A lower bound worked in full for the formylperoxy radical (OOCHO), (3e, 3o)

The model geometry is planar Cs, with these bond lengths in Å: O1–O2 1.30; C–O2 1.40; C–O3 1.18; C–H 1.10. Angles: O3–C–O2 125°, O1–O2–C 114°, H–C–O2 106°. Dihedral: O3–C–O2–O1 0°. H is the Coulomb Hamiltonian of 3 electrons in the 3 natural orbitals of a ²A″ CASSCF/cc-pVDZ solution, with 14 inner orbitals (12 a′, 2 a″) kept full.

Orbitals (Cs labels; main atomic weights):
1 (a′): σ(C–H); H 1s 43%, C 2p 35%
2 (a″): O1 2pπ
3 (a′): σ*(C–H); H 1s 53%, C 2s 21%

With E_pq = Σ_σ a†_pσ a_qσ, and leaving out the constant energy of the nuclei and inner orbitals, H = Σ h_pq E_pq + ½ Σ (pq|rs)(E_pq E_rs − δ_qr E_ps). The integrals below, rounded to whole millihartrees (mEh), define this finite model, whose lower bounds say nothing about the continuum. Those not related to them by permutation symmetry are zero.
h₁₁ = −1648, h₂₂ = −1012, h₃₃ = −739, h₁₃ = −41
(11|11) = 707, (22|22) = 751, (33|33) = 727, (11|22) = 201, (11|33) = 689, (22|33) = 199
(12|12) = 1, (13|13) = 173
(11|13) = 11, (12|23) = 1, (13|22) = 29, (13|33) = −6

Enclose its lowest doublet energy E by a trial state and a certificate short enough to check.

Energy bounds are rounded outwards (lower ones down, upper ones up), and floors on eigenvalues and the certificate's constant are rounded down. Gaps come from the printed energies.

The determinant Φ with occupations |210⟩ has E₀ = 2h₁₁ + h₂₂ + (11|11) + 2(11|22) − (12|12) = −3200. These orthogonal functions have its spin:
E₃₁²Φ/2, with coupling to Φ (13|13) = 173, lies −2h₁₁ + 2h₃₃ − (11|11) + (33|33) − 2(11|22) + 2(22|33) + (12|12) = 1835 above it
On Φ and these, H − E₀ has the lower triangle [0; 173, 1835]. The coefficients 1, −0.09 give E ≤ −3200 − 16.2765/1.0081 ≤ −3216.14. Full CI, which is numerically exact, gives E ≤ −3216.170, so the correlation energy E₀ − E is 16.170 mEh.

On 3 electrons, H is a sum over pairs of K = (h + h′)/2 + v, where h and h′ act on the pair's two electrons and v is their repulsion. A doublet has on average 1.5 singlet and 1.5 triplet pairs. Each costs at least K's lowest eigenvalue for its spin (the D condition). The normalized pair 11 has 2×(−1648)/2 + 707 = −941.0, and 12 has (−1648 − 1012)/2 + 201 ± 1. Here are K's blocks, as rounded lower triangles, each with a floor on its eigenvalues that was proved by exact elimination.
Singlet 11, 13, 22, 33: [−941.0; −13.4, −331.5; 1.0, 1.4, −261.0; 173.0, −37.5, 0, −12.0] ≥ −972.3
Singlet 12, 23: [−1128.0; 9.5, −676.5] ≥ −1128.2
Triplet 12, 23: [−1130.0; −7.5, −676.5] ≥ −1130.2
Triplet 13: −677.5
So E ≥ −1.5×1128.2 − 1.5×1130.2 = −3387.6, a gap of 1060% of the correlation energy.

Holes give the Q condition. The full shell has the Fock elements F₁₁ = −1648 + 707 + 2×201 − 1 + 2×689 − 173 = 665, F₂₂ = −1012 + 751 + 2×201 − 1 + 2×199 = 538, F₃₃ = −739 + 727 + 2×689 − 173 + 2×199 = 1591 and F₁₃ = 21, and the energy tr(h + F) = −605. Its 3 holes have −F for h and the same repulsion, and form 1.5 singlet and 1.5 triplet pairs.
Singlet 11, 13, 22, 33: [42.0; 0.7, −266.0; 1.0, 1.4, 213.0; 173.0, −23.3, 0, −864.0] ≥ −896.8
Singlet 12, 23: [−399.5; 19.5, −865.5] ≥ −866.4
Triplet 12, 23: [−401.5; −17.5, −865.5] ≥ −866.2
Triplet 13: −612.0
So E ≥ −605 − 1.5×896.8 − 1.5×866.2 = −3249.5, a gap of 206%.

Subtracting squares first does better. Let γ_pq = ⟨E_pq⟩ and Γ_pq,rs = Σ_στ ⟨a†_pσ a†_qτ a_sτ a_rσ⟩ = Γ_qp,sr = Γ_rs,pq in a real state, so that ⟨H⟩ = Σ h_pq γ_pq + ½ Σ (pr|qs) Γ_pq,rs. ‖B‖² is ⟨B†B⟩ summed over any spin components, P†_pq = a†_p↑a†_q↓ + a†_q↑a†_p↓ (one term if p = q), and σ_pq = a†_p σ a_q with Pauli's matrices.
s₁ = ‖P†₁₁ + 0.09P†₃₃ − 0.04P†₁₃‖² = 1.0113 − 1.0016γ₁₁ − 0.0097γ₃₃ + 0.0872γ₁₃ + 0.5Γ₁₁,₁₁ + 0.0016Γ₁₃,₁₃ + 0.0016Γ₁₃,₃₁ + 0.00405Γ₃₃,₃₃ − 0.08Γ₁₁,₁₃ + 0.09Γ₁₁,₃₃ − 0.0072Γ₁₃,₃₃
s₂ = ‖σ₁₃ − 0.09σ₃₁‖² = 0.0243γ₁₁ + 3γ₃₃ − 2.0162Γ₁₃,₁₃ − 1.0081Γ₁₃,₃₁ + 0.54Γ₁₁,₃₃
s₃ = ‖P†₁₃ + 0.04P†₁₁‖² = 2.0016 − 1.0016γ₁₁ − γ₃₃ − 0.08γ₁₃ + 0.0008Γ₁₁,₁₁ + Γ₁₃,₁₃ + Γ₁₃,₃₁ + 0.08Γ₁₁,₁₃

In ⟨H⟩ − 600.3s₁ − 97.9s₂ − 241.3s₃, these coefficients change:
constant: −1.0113×600.3 − 2.0016×241.3 ≥ −1090.07
γ₁₁: −1648 + 1.0016×600.3 − 0.0243×97.9 + 1.0016×241.3 ≈ −807.43
γ₃₃: −739 + 0.0097×600.3 − 3×97.9 + 241.3 ≈ −785.58
γ₁₃: −82 − 0.0872×600.3 + 0.08×241.3 ≈ −115.04
Γ₁₁,₁₁: 353.5 − 0.5×600.3 − 0.0008×241.3 ≈ 53.16
Γ₁₃,₁₃: 689 − 0.0016×600.3 + 2.0162×97.9 − 241.3 ≈ 644.13
Γ₁₃,₃₁: 173 − 0.0016×600.3 + 1.0081×97.9 − 241.3 ≈ 29.43
Γ₃₃,₃₃: 363.5 − 0.00405×600.3 ≈ 361.07
Γ₁₁,₁₃: 22 + 0.08×600.3 − 0.08×241.3 = 50.72
Γ₁₁,₃₃: 173 − 0.09×600.3 − 0.54×97.9 ≈ 66.11
Γ₁₃,₃₃: −12 + 0.0072×600.3 ≈ −7.68
Sharing each, unrounded, among its equal moments gives new integrals, and a new K.
Singlet 11, 13, 22, 33: [−701.12; −4.81, −122.95; 1.00, 1.41, −261.00; 66.11, −46.10, 0, −63.44] ≥ −707.91
Singlet 12, 23: [−707.72; 1.24, −699.79] ≥ −707.91
Triplet 12, 23: [−709.72; 0.76, −699.79] ≥ −709.78
Triplet 13: at least −181.82
So E ≥ −1090.07 − 1.5×707.91 − 1.5×709.78 ≥ −3216.61, a gap of 2.7%, and with the short trial state −3216.61 ≤ E ≤ −3216.14.

What each square buys, with the weights optimized afresh each time:
square | E ≥ with those up to it | E ≥ with all but it
s₁ | −3224.3 | −3387.5
s₂ | −3216.7 | −3216.8
s₃ | −3216.6 | −3216.7

A semidefinite program over all squares of aa, a†a† and a†a (DQG) certifies −3216.172 (within 0.002 mEh).